The hyperfine ground state of an organic radical with 24 nuclei

A spin 1/2, S₁, has H = Σ A S₁·I (model values, MHz) with 3 × ¹H (I = 1/2, A = 50), 2 × ¹H (I = 1/2, A = 20), 2 × ¹⁹F (I = 1/2, A = 10), 3 × ¹⁴N (I = 1, A = 8), 4 × ¹³C (I = 1/2, A = 5), 6 × ¹⁴N (I = 1, A = 2) and 4 × ¹³C (I = 1/2, A = −60). Bound the lowest energy E₀.

Bounds are rounded outwards (lower ones down, upper ones up), term by term in the sums for δ. Errors come from the printed bounds.

E₀ is at least the sum of the minima of H's parts, and for spins a ≤ b a dot product lies between −a(b+1) and ab. Nucleus by nucleus, E₀ ≥ −3×50×(1/2)×(1/2 + 1) − 2×20×(1/2)×(1/2 + 1) − 2×10×(1/2)×(1/2 + 1) − 3×8×(1/2)×(1 + 1) − 4×5×(1/2)×(1/2 + 1) − 6×2×(1/2)×(1 + 1) − 4×60×(1/2)×(1/2) = −268.5.

Call the groups' total spins S₂ to S₈. A star of bonds has no sign problem, so by Perron–Frobenius the ground state has each at its largest size, K = 3×1/2 = 3/2 for S₂, 2×1/2 = 1 for S₃, 2×1/2 = 1 for S₄, 3×1 = 3 for S₅, 4×1/2 = 2 for S₆, 6×1 = 6 for S₇ and 4×1/2 = 2 for S₈. Lieb–Mattis gives its total spin, S = |3/2 + 1 + 1 + 3 + 2 + 6 − 2 − 1/2| = 12. The collinear state gives E₀ ≤ −(1/2)×(50×3/2 + 20×1 + 10×1 + 8×3 + 5×2 + 2×6 + 60×2) = −135.5, and group by group E₀ ≥ −50×(1/2)×(3/2 + 1) − 20×(1/2)×(1 + 1) − 10×(1/2)×(1 + 1) − 8×(1/2)×(3 + 1) − 5×(1/2)×(2 + 1) − 2×(1/2)×(6 + 1) − 60×(1/2)×2 = −183.

Slice the couplings into nested layers, each with one coupling to a sum of spins S(…):
  30 S₁·S₂ ≥ −30×(1/2)×(3/2 + 1) = −37.5
  10 S₁·S(2,3) ≥ −10×(1/2)×(5/2 + 1) = −17.5
  2 S₁·S(2,3,4) ≥ −2×(1/2)×(7/2 + 1) = −4.5
  3 S₁·S(2,3,4,5) ≥ −3×(1/2)×(13/2 + 1) = −11.25
  3 S₁·S(2…6) ≥ −3×(1/2)×(17/2 + 1) = −14.25
  2 S₁·S(2…7) ≥ −2×(1/2)×(29/2 + 1) = −15.5
  −60 S₁·S₈ ≥ −60×(1/2)×2 = −60
So E₀ ≥ −160.5.

The negative couplings give at least −60, and the positive ones can be treated better. For spin 1/2 and A > 0 the ground state has every group up and the central spin down, mixed with single flip-flops. Its energy is −ΣAK/2 − δ, where the secular equation reads δ = Σ A²K/(2ΣAK + 2δ − A). Here 2ΣAK = 302 and A²K = 50²×3/2 = 3750, 20²×1 = 400, 10²×1 = 100, 8²×3 = 192, 5²×2 = 50, 2²×6 = 24. The right side falls with δ, so upper and lower bounds alternate, starting from half the largest A:
  δ ≤ 25 gives δ ≥ 3750/302 + 400/332 + 100/342 + 192/344 + 50/347 + 24/350 ≥ 12.41 + 1.2 + 0.29 + 0.55 + 0.14 + 0.06 = 14.65
  δ ≥ 14.65 gives δ ≤ 3750/281.3 + 400/311.3 + 100/321.3 + 192/323.3 + 50/326.3 + 24/329.3 ≤ 13.34 + 1.29 + 0.32 + 0.6 + 0.16 + 0.08 = 15.79
  δ ≤ 15.79 gives δ ≥ 3750/283.58 + 400/313.58 + 100/323.58 + 192/325.58 + 50/328.58 + 24/331.58 ≥ 13.223 + 1.275 + 0.309 + 0.589 + 0.152 + 0.072 = 15.62
  δ ≥ 15.62 gives δ ≤ 3750/283.24 + 400/313.24 + 100/323.24 + 192/325.24 + 50/328.24 + 24/331.24 ≤ 13.24 + 1.277 + 0.31 + 0.591 + 0.153 + 0.073 = 15.644
So E₀ ≥ −60 − (302/4 + 15.644) = −151.144.

From above, couple spins of sizes a and b to c (a ⊗ b → c), step by step. In a coupled state Sᵢ acts as gᵢS(X) (projection theorem), with g = 1 at first. Joining X to Y adds the energy G times the product S(X)·S(Y), where G = Σ A gᵢgⱼ over the bonds between them:
  Align S(1,8) to 5/2: g = 1/5 for spin 1/2 and 4/5 for spin 2, inner bonds −60×1 = −60.
  Align S(2,3,4,5) to 13/2: g = 2/13 for spin 1, 3/13 for spin 3/2 and 6/13 for spin 3.
  Align S(6,7) to 8: g = 1/4 for spin 2 and 3/4 for spin 6.
  S(1,8) with S(2,3,4,5), 5/2 ⊗ 13/2 → 4: product (20 − 8.75 − 48.75)/2 = −18.75, G = 50×(1/5)×(3/13) + 20×(2/13)×(1/5) + 10×(2/13)×(1/5) + 8×(1/5)×(6/13) = 258/65, energy −1935/26; g scales by (8.75 − 18.75)/20 = −1/2 and 3/2.
  S(1…5,8) with S(6,7), 4 ⊗ 8 → 12: product (156 − 20 − 72)/2 = 32, G = 5×(−1/10)×(1/4) + 2×(−1/10)×(3/4) = −0.275, energy −8.8.
So E₀ ≤ −60 − 1935/26 − 8.8 < −143.22, with S = 12.

Diagonalizing 592 states certifies −148.93 ≤ E₀ ≤ −148.92 MHz. Measured from the upper end, and relative to the 13.42 that it gains below the collinear state, the errors are 891% for nuclei, 254% for groups, 86% for layers, 17% for δ and 42% for the coupled state. At total Sᶻ = 12, ⟨Sᶻ⟩ ≈ −0.405 for S₁, 1.284 for S₂, 0.938 for S₃, 0.976 for S₄, 2.949 for S₅, 1.985 for S₆, 5.991 for S₇ and −1.718 for S₈.